Confining the equilibrium size of ¹Σ⁺ in two electrons on three charges 1/2 (line with spacings R and 5R/4)

Two electrons move in the continuum around fixed point charges: X(1), X(2) and X(3) lie on a line in that order, with spacings R and 5R/4. In atomic units Ĥ = h₁ + h₂ + 1/r₁₂ + C/R, with h = −∇²/2 − (1/2)/r_X(1) − (1/2)/r_X(2) − (1/2)/r_X(3). Here C/R is the centres' exact repulsion, so C is (1/4)/1 + (1/4)/1.25 + (1/4)/2.25 ≈ 0.561. The point group is C∞v, of whose rotations about the z axis only multiples of 45° are used to sort the states. E(R) is the lowest level in ¹Σ⁺ (totally symmetric). Where is its minimum, with the shape held fixed?

Bounds are rounded outwards (lower ones down, upper ones up), C is rounded down in the bound for small R, and each chord's constant term comes from its rounded slope. Gaps and percentages come from the printed numbers, and the gaps are rounded up.

At each size, h is replaced by certified lower bounds on its levels, and 1/r₁₂ by the smaller (Q r₁₂ Q)⁻¹ on a set Q of orbital pairs. That is Bazley's lower bound on E, and it also gives a ρ below the next level. A normalized ψ of K correlated Gaussians gives the upper bound λ, with residual r = (Ĥ − λ)ψ. For a shift c that makes Ĥ + c positive, (Ĥ − E)(Ĥ − ρ)/(Ĥ + c) ≥ 0. This weighted form of Temple's inequality puts E within the gap μ(ρ + c)/(ρ − λ) of λ, for a certified μ ≥ ⟨r|(Ĥ + c)⁻¹|r⟩, rounded up far enough to cover the rounding of λ. An uncertified scan with a small basis locates the well and guides the choice of sizes. At R = 1.53, where ρ = −0.295 and c = 1.584:

K | λ | weighted gap
8 | −0.4304 | 0.0104·1.289/0.1354 ≤ 0.0991
16 | −0.4342 | 0.00283·1.289/0.1392 ≤ 0.0263
32 | −0.43529 | 0.000521·1.289/0.14029 ≤ 0.00479
64 | −0.435487 | 6.22×10⁻⁵·1.289/0.140487 ≤ 0.000571
128 | −0.4355084 | 5.84×10⁻⁶·1.289/0.1405084 ≤ 0.0000536
256 | −0.43551025 | 9.53×10⁻⁷·1.289/0.14051025 ≤ 0.00000875

The well's lowest upper bound is U = −0.43551025, at R = 1.53. Other sizes, each with its own c, can do with fewer Gaussians where they lie well above that:

R | Bazley | ρ | K | λ | weighted gap | best lower bound L | seconds
0.5 | −0.0867 | 0.151 | 8 | −0.066 | 0.0102·2.489/0.217 ≤ 0.117 | −0.0867 | 12
1.05 | −0.4185 | −0.239 | 64 | −0.407779 | 5.04×10⁻⁵·1.577/0.168779 ≤ 0.000471 | −0.408250 | 13
1.37 | −0.4419 | −0.285 | 128 | −0.4335067 | 5.67×10⁻⁶·1.376/0.1485067 ≤ 0.0000526 | −0.4335593 | 20
1.48 | −0.4430 | −0.291 | 256 | −0.43534983 | 6.48×10⁻⁷·1.32/0.14434983 ≤ 0.00000593 | −0.43535576 | 43
1.512 | −0.4430 | −0.293 | 256 | −0.43549427 | 6.48×10⁻⁷·1.306/0.14249427 ≤ 0.00000594 | −0.43550021 | 48
1.53 | −0.4426 | −0.295 | 256 | −0.43551025 | 9.53×10⁻⁷·1.289/0.14051025 ≤ 0.00000875 | −0.43551900 | 45
1.543 | −0.4426 | −0.295 | 256 | −0.43549465 | 6.12×10⁻⁷·1.292/0.14049465 ≤ 0.00000563 | −0.43550028 | 43
1.575 | −0.4425 | −0.296 | 256 | −0.43536462 | 6.41×10⁻⁷·1.278/0.13936462 ≤ 0.00000588 | −0.43537050 | 47
1.69 | −0.4404 | −0.300 | 128 | −0.4339847 | 6.06×10⁻⁶·1.218/0.1339847 ≤ 0.0000551 | −0.4340398 | 18
2.1 | −0.4272 | −0.304 | 64 | −0.422302 | 7.71×10⁻⁵·1.099/0.118302 ≤ 0.000717 | −0.423019 | 14
3.8 | −0.3654 | −0.290 | 8 | −0.3571 | 0.0121·0.703/0.0671 ≤ 0.1268 | −0.3654 | 12
8 | −0.2991 | −0.269 | 8 | −0.2947 | 0.00566·0.621/0.0257 ≤ 0.1368 | −0.2991 | 16
17 | −0.2709 | −0.261 | 8 | −0.2692 | 0.00166·0.646/0.0082 ≤ 0.1308 | −0.2709 | 29

Scaling lengths by R turns R²Ĥ into a kinetic energy plus R times a fixed potential, so R²E is concave and lies above its chords. Between sizes a and b, R²(E − U) is therefore at least its own chord less |U|(R − a)(b − R). Give each size with L > U the reach w = R√((L − U)/|U|), rounded down. By Cauchy–Schwarz, E stays above U between two sizes whose reaches add up to more than the step between them:

R | L − U | w | w + next w, against the step
0.5 | 0.34881025 | 0.447 | 0.709 > 0.55
1.05 | 0.02726025 | 0.262 | 0.3536 > 0.32
1.37 | 0.00195095 | 0.0916 | 0.1194 > 0.11
1.48 | 0.00015449 | 0.0278 | 0.03505 > 0.032
1.512 | 0.00001004 | 0.00725 | —
1.53 | −0.00000875 | no reach | —
1.543 | 0.00000997 | 0.00738 | 0.03558 > 0.032
1.575 | 0.00013975 | 0.0282 | 0.1264 > 0.115
1.69 | 0.00147045 | 0.0982 | 0.4532 > 0.41
2.1 | 0.01249125 | 0.355 | 1.875 > 1.7
3.8 | 0.07011025 | 1.52 | 5.99 > 4.2
8 | 0.13641025 | 4.47 | 14.87 > 9
17 | 0.16461025 | 10.4 | —

For small R, uniting the centres and dropping the electrons' repulsion (1s², charge 3/2) gives E ≥ −2.25 + 0.5611/R, which is at least −0.38 up to R = 0.3. Its reach there is 0.107, and 0.554 > 0.2 joins it to R = 0.5. For large R, the lowest level of h is above −0.1783 at R = 17 and never falls on stretching (Lieb and Simon), so from there on E ≥ −0.3566 > U. Over all R, then, E is lowest between R = 1.512 and 1.543 (±1.0%). The chords there, rounded down to R²E ≥ 1.01116355 − 1.32723528R and 1.02292342 − 1.33492147R, keep E above −0.4355264 and −0.4355203, so that minimum is in [−0.4355264, −0.43551025]. The minimum is between 0.18551025 and 0.1855264 below separated centres with one 1s electron on a charge 1/2 and one 1s electron on another charge 1/2 (−1/8 − 1/8 = −0.25), a depth known to ±0.0044%. Other ways of breaking up, or of changing shape, may lie lower. Bazley's bounds alone first exceed U at R = 1.05 and 2.1, going outwards.